A local energy with a node for a sum of exponentials

(a) A particle in three dimensions has H = −∇² + V with V = −36e^(−2r) − 6e^(−3r) (ħ²/2m = 1). E₀ < E₁ < … are its levels among s states. Bound the excited level E₁.
(b) As in (a), with V = −36e^(−2r) − 10e^(−3r).

Bounds are rounded outwards (lower ones down, upper ones up). Gaps and percentages come from the rounded numbers as printed.

(a) On u = rψ, with u(0) = 0, H acts as −u″ + Vu. Put z = 1 − e^(−r) ∈ (0, 1), so that z′ = 1 − z and V = −42 + 90z − 54z² + 6z³.

Let ξ = P exp(−∫W dr) have one node. States that vanish at ξ's node form a subspace of codimension one, on which Barta's argument works on each side, so E₁ ≥ inf U with U = Hξ/ξ = V + W′ − W² + (2WP′ − P″)/P. W is chosen to cancel the pole, and primes mean d/dr.

Take P = z − 1/3 and W = 5/2 − 1/z. Then
  2WP′ − P″ = −2/z + 8 − 6z = (6/z − 6)(z − 1/3)
  V + W′ − W² = 4/z − 193/4 + 90z − 54z² + 6z³
  U = 10/z − 217/4 + 90z − 54z² + 6z³
  z(U + 9/4) = 10 − 52z + 90z² − 54z³ + 6z⁴ = (1 − z)[(z − 1/2)²(159/4 − 6z) + (9/4)(z − 1/6)²] ≥ 0
so E₁ ≥ −9/4 = −2.25.

Take P = z − 7/16 and W = −63/(64z) + 23z/4 − 4z². Then
  2WP′ − P″ = −63/(32z) + 95/32 + 21z/2 − 39z²/2 + 8z³ = (9/(2z) + 7/2 − 16z + 8z²)(z − 7/16)
  V + W′ − W² = 63/(4096z²) − 63/(64z) − 3191/128 + 547z/8 − 1265z²/16 + 52z³ − 16z⁴
  U = 63/(4096z²) + 225/(64z) − 2743/128 + 419z/8 − 1137z²/16 + 52z³ − 16z⁴
  z²(U + 3/5) = 63/4096 + 225z/64 − 13331z²/640 + 419z³/8 − 1137z⁴/16 + 52z⁵ − 16z⁶ = z(1 − z)[(z − 1/2)²[16(z − 5/8)² + 13/16] + 4(z − 21/32)² + 37/1280] + (63/4096 − z/640) ≥ 0
so E₁ ≥ −3/5 = −0.6.

Upper bound. The eigenvalues of H on any two-dimensional subspace, its Ritz values, lie above E₀ and E₁ in turn. Take φ = z e^(−r/2) and the orthogonal χ = (z − 3/4)φ. Matrix elements are taken as (g, Hh) = ∫(g′h′ + Vgh). Averaging over the normalized φ², ⟨zⁿ⁺¹⟩/⟨zⁿ⟩ = (n + 3)/(n + 4), so ⟨1/z²⟩ = 3, ⟨1/z⟩ = 3/2, ⟨z⟩ = 3/4, ⟨z²⟩ = 3/5, ⟨z³⟩ = 1/2, ⟨z⁴⟩ = 3/7 and ⟨z⁵⟩ = 3/8. Then
  (φ, Hφ) = ⟨1/z² − 3/z − 159/4 + 90z − 54z² + 6z³⟩ = 3 − 9/2 − 159/4 + 135/2 − 162/5 + 3 = −63/20
  (φ, Hχ) = ⟨−3/(4z²) + 17/(4z) + 389/16 − 423z/4 + 261z²/2 − 117z³/2 + 6z⁴⟩ = −9/4 + 51/8 + 389/16 − 1269/16 + 783/10 − 117/4 + 18/7 = 209/280
  (χ, Hχ) = ⟨9/(16z²) − 75/(16z) − 647/64 + 98z − 1609z²/8 + 1395z³/8 − 63z⁴ + 6z⁵⟩ = 27/16 − 225/32 − 647/64 + 147/2 − 4827/40 + 1395/16 − 27 + 9/4 = −61/320
  ‖χ‖² = ⟨9/16 − 3z/2 + z²⟩ = 9/16 − 9/8 + 3/5 = 3/80
The Ritz values solve (E + 63/20)(E + 61/12) = 43681/2940, so E₀ ≤ −247/60 − √((29/30)² + 43681/2940) < −8.09 and E₁ ≤ −247/60 + √((29/30)² + 43681/2940) < −0.14.

So −0.60 ≤ E₁ ≤ −0.14, a gap of 5.4% of the spacing E₁ − E₀ (8.51). Numerically (uncertified) E₁ ≈ −0.224. On the same scale the lower bounds −2.25 and −0.60 miss it by 24% and 4.4%, and the upper by 0.99%.

(b) Put z = 1 − e^(−r) ∈ (0, 1), so that z′ = 1 − z and V = −46 + 102z − 66z² + 10z³.

Take P = z − 1/3 and W = 5/2 − 1/z. Then
  2WP′ − P″ = −2/z + 8 − 6z = (6/z − 6)(z − 1/3)
  V + W′ − W² = 4/z − 209/4 + 102z − 66z² + 10z³
  U = 10/z − 233/4 + 102z − 66z² + 10z³
  z(U + 21/8) = 10 − 445z/8 + 102z² − 66z³ + 10z⁴ = (z − 9/20)²[(1 − z)(47 − 10z) + 27/40] + (z − 47/80)² + 21/32000 ≥ 0
so E₁ ≥ −21/8 > −2.63.

Upper bound. Take φ = z e^(−r/2) and the orthogonal χ = (z − 3/4)φ. Averaging over the normalized φ², ⟨zⁿ⁺¹⟩/⟨zⁿ⟩ = (n + 3)/(n + 4), so ⟨1/z²⟩ = 3, ⟨1/z⟩ = 3/2, ⟨z⟩ = 3/4, ⟨z²⟩ = 3/5, ⟨z³⟩ = 1/2, ⟨z⁴⟩ = 3/7 and ⟨z⁵⟩ = 3/8. Then
  (φ, Hφ) = ⟨1/z² − 3/z − 175/4 + 102z − 66z² + 10z³⟩ = 3 − 9/2 − 175/4 + 153/2 − 198/5 + 5 = −67/20
  (φ, Hχ) = ⟨−3/(4z²) + 17/(4z) + 437/16 − 475z/4 + 303z²/2 − 147z³/2 + 10z⁴⟩ = −9/4 + 51/8 + 437/16 − 1425/16 + 909/10 − 147/4 + 30/7 = 227/280
  (χ, Hχ) = ⟨9/(16z²) − 75/(16z) − 791/64 + 443z/4 − 1839z²/8 + 1653z³/8 − 81z⁴ + 10z⁵⟩ = 27/16 − 225/32 − 791/64 + 1329/16 − 5517/40 + 1653/16 − 243/7 + 15/4 = −487/2240
  ‖χ‖² = ⟨9/16 − 3z/2 + z²⟩ = 9/16 − 9/8 + 3/5 = 3/80
The Ritz values solve (E + 67/20)(E + 487/84) = 51529/2940, so E₀ ≤ −1921/420 − √((257/210)² + 51529/2940) < −8.93 and E₁ ≤ −1921/420 + √((257/210)² + 51529/2940) < −0.21.

So −2.63 ≤ E₁ ≤ −0.21, a gap of 26% of the spacing E₁ − E₀ (9.46). Numerically (uncertified) E₁ ≈ −0.337. On the same scale the lower bound misses it by 24%, and the upper by 1.3%.